Spin-polarized electrons in the n = 0 Landau level at ν = 2/5 with Thomas–Fermi repulsion: bounds in the thermodynamic limit

Spin-polarized electrons are restricted to the n = 0 Landau level of the infinite plane, at filling ν = 2/5. In units of the magnetic length ℓ and e²/ℓ, the potential's Fourier transform is 2πf(q)/q with f = q/(2 + q), the level's form factor is F(q) exp(−q²/4) with F = 1, and a uniform background cancels the q = 0 term. Bound e, the least energy per particle of a translation-invariant state.

Bounds are rounded outwards (lower ones down, upper ones up). Gaps come from the printed numbers.

A full level has the exchange energy −X, with X = ½∫ f F² exp(−q²/2) dq ≈ 0.159793 (rounded up), and uniform Hartree–Fock has e₀ = −νX ≈ −0.06392. Fourier components b_G of the local filling add Σ b_G² U(G)/(2ν), where U is the direct minus the exchange potential. These periodic states (the crystals are triangular), averaged over translations, bound e from above. Each shows its first shells with |b_G| > 0.002, with U at the unrounded G, and r collects the other shells and the rounding.
Stripes of wave number 1.65, G ≈ 1.65, 3.30, 4.95: e₀ + (5/4)·[2·0.303²·(−0.038) + 2·0.094²·(−0.010) + 2·0.062²·(−0.002) + r] ≤ −0.07287, with r ≈ 2×10⁻⁶.
Electron crystal, G ≈ 1.70, 2.95, 3.41: e₀ + (5/4)·[6·0.193²·(−0.038) + 6·0.048²·(−0.014) + 6·0.018²·(−0.009) + r] ≤ −0.07480, with r ≈ −4×10⁻⁶.
Two-electron bubbles, G ≈ 1.20, 2.09, 2.41: e₀ + (5/4)·[6·0.177²·(−0.026) + 6·0.012²·(−0.032) + 6·0.042²·(−0.025) + r] ≤ −0.070, with r ≈ −0.0004.
Three-electron bubbles, G ≈ 0.98, 1.70, 1.97: e₀ + (5/4)·[6·0.174²·(−0.008) + 6·0.019²·(−0.038) + 6·0.047²·(−0.035) + r] ≤ −0.067, with r ≈ −0.0005.

The pair projector on relative angular momentum m has the Fourier transform 4π L_m(q²) exp(−q²/2), with Laguerre's L_m. A positive-definite interaction costs at least its Hartree energy less its self-energy, which for that projector is ν − (−1)^m per particle. Pairs with even m don't occur, so their energies can be changed freely, and the others can be lowered. So add any pair energies w_m with w_m ≤ 0 for odd m and P(q) = f F² + 2q Σ w_m L_m(q²) ≥ 0 for q ≥ 0. Then e ≥ −X − (3/5) Σ_even w_m + (7/5) Σ_odd w_m.
With w₀, …, w₂ = −0.15251, −0.00935, 0, Σ w_m L_m(x) = −0.16186 + 0.00935 x, at x = q². An exact root count shows P ≥ 0, with a local minimum of 9.8×10⁻⁷ at q ≈ 1.83. So e ≥ −0.159793 + (−3/5)·(−0.15251) + (7/5)·(−0.00935) ≥ −0.08138.
With w₀, …, w₄ = −0.1587, −0.0119, −0.0015, 0, 0.0002, Σ w_m L_m(x) = −0.1719 + 0.0141 x − 0.0003 x²/2! − 0.0008 x³/3! + 0.0002 x⁴/4!, at x = q². An exact root count shows P ≥ 0, with local minima of 0.00032 at q ≈ 1.70 and 0.0019 at q ≈ 3.00. So e ≥ −0.159793 + (−3/5)·(−0.16) + (7/5)·(−0.0119) ≥ −0.08046.

The table gives the best such bound, with w_m to six places, as more m are used, so its rows are separate certificates that can beat the more coarsely rounded working above. It also describes the dual optimum (uncertified): the rings where P = 0, which carry all its structure factor, and its pairs per particle in each channel, which would be 4/5 without correlations.
m ≤ | e ≥ | gap | first rings, q | pairs, m = 1, 3, … | time
0 | −0.15980 | 781% | – | – | 90 ms
2 | −0.08138 | 60% | 1.82 | 0 | 0.1 s
4 | −0.08039 | 51% | 1.71, 3.01 | 0, 0.89 | 0.1 s
6 | −0.08039 | 51% | 1.72, 3.01 | 0, 0.89, 2.73 | 0.3 s
8 | −0.08039 | 51% | 1.71, 3.01 | 0, 0.89, 2.69, 0 | 0.2 s
12 | −0.08030 | 51% | 1.68, 2.50, 3.17 | 0, 1.02, 2.16, 0.07 | 0.3 s
20 | −0.08030 | 51% | 1.68, 2.49, 3.16 | 0, 1.02, 2.16, 0.06 | 0.4 s
32 | −0.08029 | 50% | 1.67, 2.33, 2.75 | 0, 1.03, 2.12, 0.09 | 0.8 s
So −0.08029 ≤ e ≤ −0.07480, with the lower bound from the row m ≤ 32, whose own certificate isn't printed. Gaps are shares of e₀ − (−0.07480) = 0.01088, and include the trial state's error.

Other fillings, with m ≤ 20:
ν | e ≥ | e ≤ | best state tried
1/6 | −0.03672 | −0.03624 | electron crystal
1/4 | −0.05322 | −0.05160 | electron crystal
1/3 | −0.06867 | −0.06505 | electron crystal
1/2 | −0.09636 | −0.08854 | electron crystal